10 repelling beads joined by 9 springs into a tree

Classical beads a to j move in three dimensions. Each of the springs ab, bc, bf, bg, bh, bi, bj, cd, de has the energy r²/2, and each of the 45 pairs of beads adds 1/r³, r being their distance. Springs can cross. Enclose the lowest energy E₀.

Bounds are rounded outwards (lower ones down, upper ones up), the best c down, and energies in other dimensions up. Unless stated otherwise, gaps come from the printed bounds.

For any w > 0, 1/r³ ≥ m(w) − wr²/2 with m = (5/2)(w/3)^(3/5), and equality at w = 3/r⁵. Giving each pair a weight w leaves Σ m(w) plus a quadratic form in the positions, with the matrix Ω = L − L(w), where L is the springs' graph Laplacian and L(w) that of the weights. So Ω ⪰ 0 proves E₀ ≥ Σ m(w).

Equal weights. The degrees are 1, 7, 2, 2, 1, 1, 1, 1, 1, 1, and det(λ − L) = λ(λ − 1)⁵(λ⁴ − 13λ³ + 46λ² − 50λ + 10). Its lowest nonzero root, 0.256, must cover the eigenvalue 10w of L(w), so w = 0.0256 and E₀ ≥ 6.45.

Paths. There are 9, 23, 7, 6 pairs at graph distances D = 1, 2, 3, 4. Try w = c/D⁵. By Cauchy–Schwarz a pair's r² is at most D times the sum of r² along a shortest path, so it loads each spring there by c/D⁴, shared equally among such paths. The loads, divided by c, are
bc: 1 + 7/16 + 7/81 + 6/256 = 1.5474
ab bf bg bh bi bj: 1 + 6/16 + 1/81 + 1/256 = 1.3913
cd: 1 + 2/16 + 7/81 + 6/256 = 1.2349
de: 1 + 1/16 + 1/81 + 6/256 = 1.0983
Loads up to 1 keep Ω ⪰ 0, so c ≈ 0.646. The unrounded c gives m ≈ 0.9952, 0.1244, 0.0369, 0.0156 and E₀ ≥ 12.16. Testing Ω directly allows c = 0.7644, for 13.45.

Free weights. E is convex in the Gram matrix of the beads, so its minimum in 9 dimensions is easy to find, and its unrounded distances give the best w, here rounded down.
pairs | D | r | w | m | r in 3D
ab bf bg bh bi bj | 1 | 1.410 | 0.538 | 0.8915 | 1.42–1.45
bc | 1 | 1.465 | 0.445 | 0.7956 | 1.48
cd | 1 | 1.312 | 0.771 | 1.1064 | 1.31
de | 1 | 1.271 | 0.906 | 1.2188 | 1.27
ac cf cg ch ci cj | 2 | 2.220 | 0.0556 | 0.2284 | 2.10–2.90
af ag ah ai aj fg fh fi fj gh gi gj hi hj ij | 2 | 2.144 | 0.0662 | 0.2536 | 1.70–2.76
bd | 2 | 2.777 | 0.0181 | 0.1165 | 2.79
ce | 2 | 2.583 | 0.0261 | 0.1451 | 2.59
ad df dg dh di dj | 3 | 3.347 | 0.00714 | 0.0667 | 3.18–4.22
be | 3 | 4.047 | 0.00276 | 0.0377 | 4.06
ae ef eg eh ei ej | 4 | 4.535 | 0.00156 | 0.0268 | 4.35–5.49
Ω has the diagonal 0.067, 3.306, 0.424, 0.262, 0.056, 0.067, 0.067, 0.067, 0.067, 0.067, and exact elimination finds only the positive pivots 0.07, 0.106, 0.106, 0.07, 0.0002, 0.0004, 0.0004, 0.0003, 0.0003. So E₀ ≥ 14.50. Weights of 14 digits (0.01 s) give 14.50, and with the best of 150 descents in 3D,
14.50 ≤ E₀ ≤ 15.07.

Relative to the upper bound, the gap is 57% with equal weights, 19% with paths, 11% with the best c and 3.8% with free weights. The relaxed optimum spans 6 dimensions (numerically), with Σx² = 22.2, 2.30, 2.30, 2.30, 2.30, 2.30 along its principal axes. The trial has Σx² = 24.0, 5.26, 5.26. Of the gap, from unrounded values, under 0.1% is the quadratic form Ω, and the tangents lose over 99.9%, led by the rows of af (84.5%), ac (10.5%) and ad (2.3%). The best energies found in 1D (31.17) and in 2D (16.92) obey the same bound.